Handy–Bessis bounds for the potential 1.6x² − 8x on 0 < x < 3

A particle is held in 0 < x < 3 by hard walls, where ψ = 0. It has H = ½p² + V, with V = 1.6x² − 8x and ħ = m = 1. Bound the lowest level, E₀.

Bounds, including derived ones, are rounded outwards (lower ones down, upper ones up). Widths and widening factors come from the printed numbers.

The lowest state has no node, so μₜ = ∫xᵗψ dx are the moments of a positive measure. For a test function h, (H − E)h = R with
  R = −0.5h″ + (1.6x² − 8x − E)h.
At E = E₀, ∫Rψ dx = −σ₋h(0) − σ₊h(3), where σ₋ = 0.5|ψ′| at x = 0 and σ₊ = 0.5|ψ′| at x = 3. Taking h = xᵗ gives
  1.6μₜ₊₂ − 8μₜ₊₁ − Eμₜ − 0.5t(t − 1)μₜ₋₂ + σ₋δₜ₀ + σ₊·3ᵗ = 0
With μ₀ = 1, in terms of E, μ₁, μ₂ and μ₃,
  σ₊ = (5Eμ₁ + 40μ₂ − 8μ₃)/15
  σ₋ = (15E + 120μ₁ − 5Eμ₁ − 64μ₂ + 8μ₃)/15
  μ₄ = 0.625 − 1.875Eμ₁ − 15μ₂ + 0.625Eμ₂ + 8μ₃
  μ₅ = 3.125 + 1.875μ₁ − 15Eμ₁ − 120μ₂ + 3.125Eμ₂ + 49μ₃ + 0.625Eμ₃

Their Hankel matrix must be positive, also when weighted by 3x − x². For instance,
  μ₂μ₄ − μ₃² = 0.625μ₂ − 1.875Eμ₁μ₂ − 15μ₂² + 0.625Eμ₂² + 8μ₂μ₃ − μ₃² ≥ 0
Where that fails, some h has R > 0 and is not negative at a wall, which the integral above forbids at E₀. At E = −9.4,
  h = −x² + 3x + 0.1
  h″ = −2
  R = −1.6x⁴ + 12.8x³ − 33.24x² + 27.4x + 1.94
R is positive for 0 < x < 3, with minimum 0.080 at x ≈ 2.33. As h > 0 too, the local energy E + R/h exceeds E, and E₀ > −9.4 (Barta).
At E = −8.385,
  h = −x⁸ + 11x⁷ − 45x⁶ + 85x⁵ − 83.2x⁴ + 53.8x³ − 7.2x² + 1.1x + 2.2
  h″ = −56x⁶ + 462x⁵ − 1350x⁴ + 1700x³ − 998.4x² + 322.8x − 14.4
  R = −1.6x¹⁰ + 25.6x⁹ − 168.385x⁸ + 588.235x⁷ − 1162.445x⁶ + 1233.405x⁵ − 464.552x⁴ − 339.527x³ + 433.548x² − 169.7765x + 25.647
R is positive for 0 < x < 3, with minimum 0.025 at x ≈ 1.97. Also h > 0, so E₀ > −8.385.
At E = −8.2,
  h = −x⁶ + 5x⁵ + x⁴ − 30x³ + 32x² − 16.6x + 4.9
  h″ = −30x⁴ + 100x³ + 12x² − 180x + 64
  R = −1.6x⁸ + 16x⁷ − 46.6x⁶ − 15x⁵ + 314.4x⁴ − 578.56x³ + 397.04x² − 85.32x + 8.18
R is positive for 0 < x < 3, with minimum 0.047 at x ≈ 2.51. Here h(0) = 4.9 and h(3) = 0.1, and h changes sign at x ≈ 0.659 and just inside the wall. Kept only where h < 0, so that hR < 0, the test function is a trial state of energy below E, so E₀ < −8.2.
At E = −8.34,
  h = x⁸ − 10x⁷ + 32.3x⁶ − 24x⁵ − 56x⁴ + 107x³ − 89.4x² + 13.8x + 4.51
  h″ = 56x⁶ − 420x⁵ + 969x⁴ − 480x³ − 672x² + 642x − 178.8
  R = 1.6x¹⁰ − 24x⁹ + 140.02x⁸ − 380.2x⁷ + 343.782x⁶ + 629.04x⁵ − 1950.58x⁴ + 1869.66x³ − 512.78x² − 241.988x + 127.0134
R is positive for 0 < x < 3, with minimum 0.028 at x ≈ 2.37. Here h(0) = 4.51 and h(3) = 0.01, and h changes sign at x ≈ 0.444 and just inside the wall, so E₀ < −8.34.
The table has the best bounds found as more moments are used, each with an exactly checked h. Diagonalization guides the search for E. The interval's width is relative to the first excitation energy, E₁ − E₀ ≈ 2.93.

moments up to | matrix size | E₀ | width | seconds
x² | 2 | ≥ −10.1 | — | 0.03
x⁴ | 3 | ≥ −9.4 | — | 0.04
x⁶ | 4 | [−8.76, −6.5] | 0.77 | 0.06
x⁸ | 5 | [−8.53, −8.22] | 0.11 | 0.06
x¹⁰ | 6 | [−8.380, −8.346] | 0.012 | 0.07
x¹² | 7 | [−8.3691, −8.3666] | 8.5×10⁻⁴ | 0.08
x¹⁴ | 8 | [−8.36769, −8.36739] | 1.0×10⁻⁴ | 0.1
x¹⁶ | 9 | [−8.367597, −8.367553] | 1.5×10⁻⁵ | 0.1
x²⁰ | 11 | [−8.36757255, −8.36757224] | 1.1×10⁻⁷ | 0.2

With moments up to x⁸: leaving out the matrix weighted by 3x − x² widens the interval to [−9.5, −7.8], by a factor of 5.5.

Let E* be the lowest level for V = 0.8x² − 8x. With test functions h,
  R = −0.5h″ + (0.8x² − 8x − E)h
  0.8μₜ₊₂ − 8μₜ₊₁ − Eμₜ − 0.5t(t − 1)μₜ₋₂ + σ₋δₜ₀ + σ₊·3ᵗ = 0
  σ₊ = (5Eμ₁ + 40μ₂ − 4μ₃)/15
  σ₋ = (15E + 120μ₁ − 5Eμ₁ − 52μ₂ + 4μ₃)/15
  μ₄ = 1.25 − 3.75Eμ₁ − 30μ₂ + 1.25Eμ₂ + 13μ₃
At E = −12.34,
  h = x⁶ − 10x⁵ + 38x⁴ − 71x³ + 71.7x² − 38.4x + 9.92
  h″ = 30x⁴ − 200x³ + 456x² − 426x + 143.4
  R = 0.8x⁸ − 16x⁷ + 122.74x⁶ − 484.2x⁵ + 1079.28x⁴ − 1380.46x³ + 971.914x² − 340.216x + 50.7128
R is positive for 0 < x < 3, with minimum 0.043 at x ≈ 2.45. Also h > 0, so E* > −12.34.
At E = −12,
  h = −x⁶ + 10x⁵ − 38x⁴ + 69.7x³ − 64x² + 23.5x + 0.61
  h″ = −30x⁴ + 200x³ − 456x² + 418.2x − 128
  R = −0.8x⁸ + 16x⁷ − 122.4x⁶ + 479.76x⁵ − 1049.8x⁴ + 1267.2x³ − 727.512x² + 68.02x + 71.32
R is positive for 0 < x < 3, with minimum 0.020 at x ≈ 2.06. Here h(0) = 0.61 and h(3) = 0.01, and h changes sign at x ≈ 1.27 and just inside the wall, so E* < −12.
Moments up to x²⁰ put E* in [−12.17914410, −12.17914400], and E* − E₀ in [−3.81157186, −3.81157145].